Weighted cluster bounds for the extended Hubbard model on the cross-linked ladder at n = 1

Spin-½ electrons move on an infinite one-dimensional lattice with sites A and B in each cell. Each cell's bonds, with the far end's cell offset in brackets, are of three types:
  α (legs): A–A(1), B–B(1), with t = 1, V = −0.5
  β (rungs): A–B, with t = 1.5, V = −0.5
  γ (diagonals): A–B(1), B–A(1), with t = −0.2, V = −0.1
Each site has five bonds.

  H = Σ_bonds [−t T_ij + V q_i q_j] + Σ_sites (U/2) q_i²,

with T_ij = Σ_σ (c†_iσ c_jσ + h.c.) and q_i = n_i − 1. Here U = 10. There is n = 1 electron per site, and e is the ground-state energy per site. How well do clusters of 2 to 8 sites bound e from below?

Bounds are rounded outwards (lower ones down, upper ones up), and levels are rounded down unless marked “about”. Unless stated otherwise, gaps and percentages come from the printed numbers.

Single bonds. Sharing each site's terms equally among its bonds writes H as a sum of two-site operators h.
  α, 2 per cell: h = −T_12 − 0.5 q_1 q_2 + (q_1² + q_2²). With N = 0 to 4 electrons the lowest levels are 1.5, 0, 1.25 − 0.25√89 ≥ −1.1085, 0 and 1.5.
  β, 1 per cell: h = −1.5 T_12 − 0.5 q_1 q_2 + (q_1² + q_2²). The levels are 1.5, −0.5, −2, −0.5 and 1.5.
  γ, 2 per cell: h = 0.2 T_12 − 0.1 q_1 q_2 + (q_1² + q_2²). The levels are 1.9, 0.8, 1.05 − 0.05√505 ≥ −0.0737, 0.8 and 1.9.
The minima add, so e ≥ [2 × (−1.1085) − 2 + 2 × (−0.0737)]/2 = −2.1822.

Upper bounds come from trial states. Uncorrelated sites, filled at random so as to minimize just the on-site terms, have energy 0. A Hartree–Fock state in a doubled cell (local spins up to 0.46, hardly any net spin) gives e ≤ −0.38887. Matrix-product states of bond dimension 16, 40 and 100 give e ≤ −0.48976, −0.49466 and −0.49472. A gap is the distance from a lower bound to −0.49472, relative to the energy 0.49472 gained over the uncorrelated sites.

Anderson's clusters. Averaging a ground state over the lattice's symmetries keeps its energy and gives equivalent terms equal means. All sites are equivalent. So if a cluster operator h has the same total coefficient, for each type of term, as one cell of H − μ Σ q_i, then 2e = ⟨h⟩, which is at least the lowest level λ of h over all sectors of particle number and Sᶻ. Each bound has its own best μ, and a cluster's means refer to a mixture of the lowest states of h with the right density. The table gives the lower bound on e when each total is shared equally, and when the shares are optimized. Sites are named by position, so B1 is site B of cell 1.
row | sites | shape | bonds | largest sector | equal weights | optimized | gap | seconds
(a) | A0 B0 A1 | triangle | 1α 1β 1γ | 9 | −1.07516 | −0.91845 | 86% | <0.1
(b) | A0 B0 A1 B1 | complete graph | 2α 2β 2γ | 36 | −0.74353 | −0.74353 | 50% | <0.1
(c) | A0 B0 A1 B1 A2 | five triangles | 3α 2β 3γ | 100 | −0.68226 | −0.57278 | 16% | 0.4
(d) | A0 B0 A1 B1 A2 B2 | eight triangles | 4α 3β 4γ | 400 | −0.60185 | −0.53633 | 8.4% | 0.2
(e) | A0 B0 A1 B1 A2 B2 A3 | nine triangles | 5α 3β 5γ | 1225 | −0.60832 | −0.51915 | 4.9% | 5
(f) | A0 B0 A1 B1 A2 B2 A3 B3 | twelve triangles | 6α 4β 6γ | 4900 | −0.56096 | −0.50363 | 1.8% | 6
With equal weights (e) loses to some smaller cluster. Optimized, (d) with 6 sites beats every equal-weight row.

Number the sites as listed, from 1. Row (a) has bonds α 13, β 12, γ 23. Its optimized weights, at μ = −0.72, round to
  h = −2 T_13 − 1.5 T_12 + 0.4 T_23 + 8.33 q_1² − 0.11 q_2² + 1.78 q_3² − q_1 q_3 − 0.5 q_1 q_2 − 0.2 q_2 q_3 + 0.75 q_1 + 0.2 q_2 + 0.49 q_3.
With 0, 1, 2, … electrons the lowest levels are about 6.86, −0.05, −1.834, −1.837, −1.837, 1.33, 9.74. The proved minimum gives e ≥ −1.83720/2 = −0.91860. A separate certificate, not shown, has less rounded coefficients, and its own minimum over all particle numbers gives −0.91845.

Row (c) has bonds α 13 24 35, β 12 34, γ 14 23 45. Its optimized weights, at μ = −0.21, round to
  h = −0.92 T_13 − 0.47 T_24 − 0.61 T_35 − 0.44 T_12 − 1.06 T_34 + 0.19 T_14 + 0.14 T_23 + 0.07 T_45 + 1.08 q_1² + 0.93 q_2² + 6.84 q_3² + 1.17 q_4² − 0.02 q_5² − 0.2 q_1 q_3 − 1.17 q_2 q_4 + 0.37 q_3 q_5 − 0.73 q_1 q_2 + 0.23 q_3 q_4 − 1.15 q_1 q_4 + 1.72 q_2 q_3 − 0.77 q_4 q_5 + 0.05 q_1 + 0.11 q_2 + 0.16 q_3 + 0.09 q_4 + 0.01 q_5.
The levels are about 7.88, −1.144, −1.141, −0.76, −1.144, −1.145, −1.153, −0.88, −1.141, −0.63, 8.72. The proved minimum gives e ≥ −1.15345/2 ≥ −0.57673. A separate certificate with less rounded coefficients gives −0.57278.

Row (d) has bonds α 13 24 35 46, β 12 34 56, γ 14 23 36 45. Its optimized weights, at μ = 0, round to
  h = −2(T_13 + T_24 + T_35 + T_46)/4 − 0.38(T_12 + T_56)/2 − 1.12 T_34 + 0.4(T_14 + T_23 + T_36 + T_45)/4 + 1.6(q_1² + q_2² + q_5² + q_6²)/4 + 8.4(q_3² + q_4²)/2 − (q_1 q_3 + q_2 q_4 + q_3 q_5 + q_4 q_6)/4 − 0.67(q_1 q_2 + q_5 q_6)/2 + 0.17 q_3 q_4 − 0.2(q_1 q_4 + q_2 q_3 + q_3 q_6 + q_4 q_5)/4 − 0.11(q_1 + q_2 + q_5 + q_6)/4 + 0.11(q_3 + q_4)/2.
The levels are about 8.30, 3.40, 0.25, −0.02, −0.45, −0.72, −1.073, −0.78, −0.62, −0.32, −0.11, 3.22, 8.30. The proved minimum gives e ≥ −1.07268/2 = −0.53634. A separate certificate with less rounded coefficients gives −0.53633.

Row (f) has bonds α 13 24 35 46 57 68, β 12 34 56 78, γ 14 23 36 45 58 67. In its certificate, at μ = −0.15, h is the sum over rows of the coefficient times the average of the operators.
operators | equal share | mean at equal shares (uncertified) | optimized coefficient, rounded
T_ij on α bonds, total −2:
  T_13, T_24, T_57, T_68 | 2/3 | 0.48 | −1
  T_35, T_46 | 1/3 | 0.51 | −1
T_ij on β bonds, total −1.5:
  T_12, T_78 | 1/2 | 0.78 | −0.05
  T_34, T_56 | 1/2 | 0.59 | −1.45
T_ij on γ bonds, total 0.4:
  T_14, T_23, T_58, T_67 | 2/3 | −0.004 | 0.22
  T_36, T_45 | 1/3 | −0.003 | 0.18
q_i², total 10:
  q_1², q_2², q_7², q_8² | 1/2 | 0.08 | 0.03
  q_3², q_4², q_5², q_6² | 1/2 | 0.09 | 9.97
q_i q_j on α bonds, total −1:
  q_1 q_3, q_2 q_4, q_5 q_7, q_6 q_8 | 2/3 | −0.02 | −0.86
  q_3 q_5, q_4 q_6 | 1/3 | −0.03 | −0.14
q_i q_j on β bonds, total −0.5:
  q_1 q_2, q_7 q_8 | 1/2 | −0.05 | −0.03
  q_3 q_4, q_5 q_6 | 1/2 | −0.03 | −0.47
q_i q_j on γ bonds, total −0.2:
  q_1 q_4, q_2 q_3, q_5 q_8, q_6 q_7 | 2/3 | −0.003 | −0.61
  q_3 q_6, q_4 q_5 | 1/3 | −0.003 | 0.41
q_i, total 0.3:
  q_1, q_2, q_7, q_8 | 1/2 | 0.0006 | 0
  q_3, q_4, q_5, q_6 | 1/2 | −0.0006 | 0.3
The levels are about 8.00, 4.90, 2.25, 0.53, −0.94, −0.95, −0.980, −0.987, −1.007, −0.999, −1.006, −0.987, −0.995, 0.52, 2.23, 5.16, 8.60. The proved minimum gives e ≥ −1.00727/2 ≥ −0.50364. A separate certificate with less rounded coefficients gives −0.50363. Equal weights let ⟨T_12⟩ exceed ⟨T_34⟩ by 0.19, and the optimum brings both to about 0.79.

Reweighting (f) gains 0.05733, or 87% of its gap at equal weights. By the unrounded bounds of separate runs, reweighting only T_ij gives 7% of that gain, only q_i q_j gives 3%, only q_i² gives 2% and only q_i gives under 1%. Reweighting all but T_ij gives 51%, all but q_i q_j gives 99%, all but q_i² gives 15% and all but q_i gives over 99%.

The gap 0.00891 of (f) splits among the terms of H by the difference of their uncertified means:
term | coefficient per site | mean in the bound | in the best trial state | part of the gap
T_ij on α bonds | −1 | 0.32331 | 0.27238 | 0.0509
T_ij on β bonds | −0.75 | 0.78729 | 0.81746 | −0.0226
T_ij on γ bonds | 0.2 | −0.00564 | −0.00864 | −0.0006
q_i² | 5 | 0.07856 | 0.07491 | −0.0183
q_i q_j on α bonds | −0.5 | −0.01267 | −0.01025 | −0.0012
q_i q_j on β bonds | −0.25 | −0.04771 | −0.05060 | 0.0007
q_i q_j on γ bonds | −0.1 | −0.00190 | −0.00145 | −0.00005

Result: −0.50363 ≤ e ≤ −0.49472, a gap of 1.8%. The lower bound comes from the separate certificate for row (f). The best mean-field energy found, −0.38887, is too high by 0.10585 to 0.11476.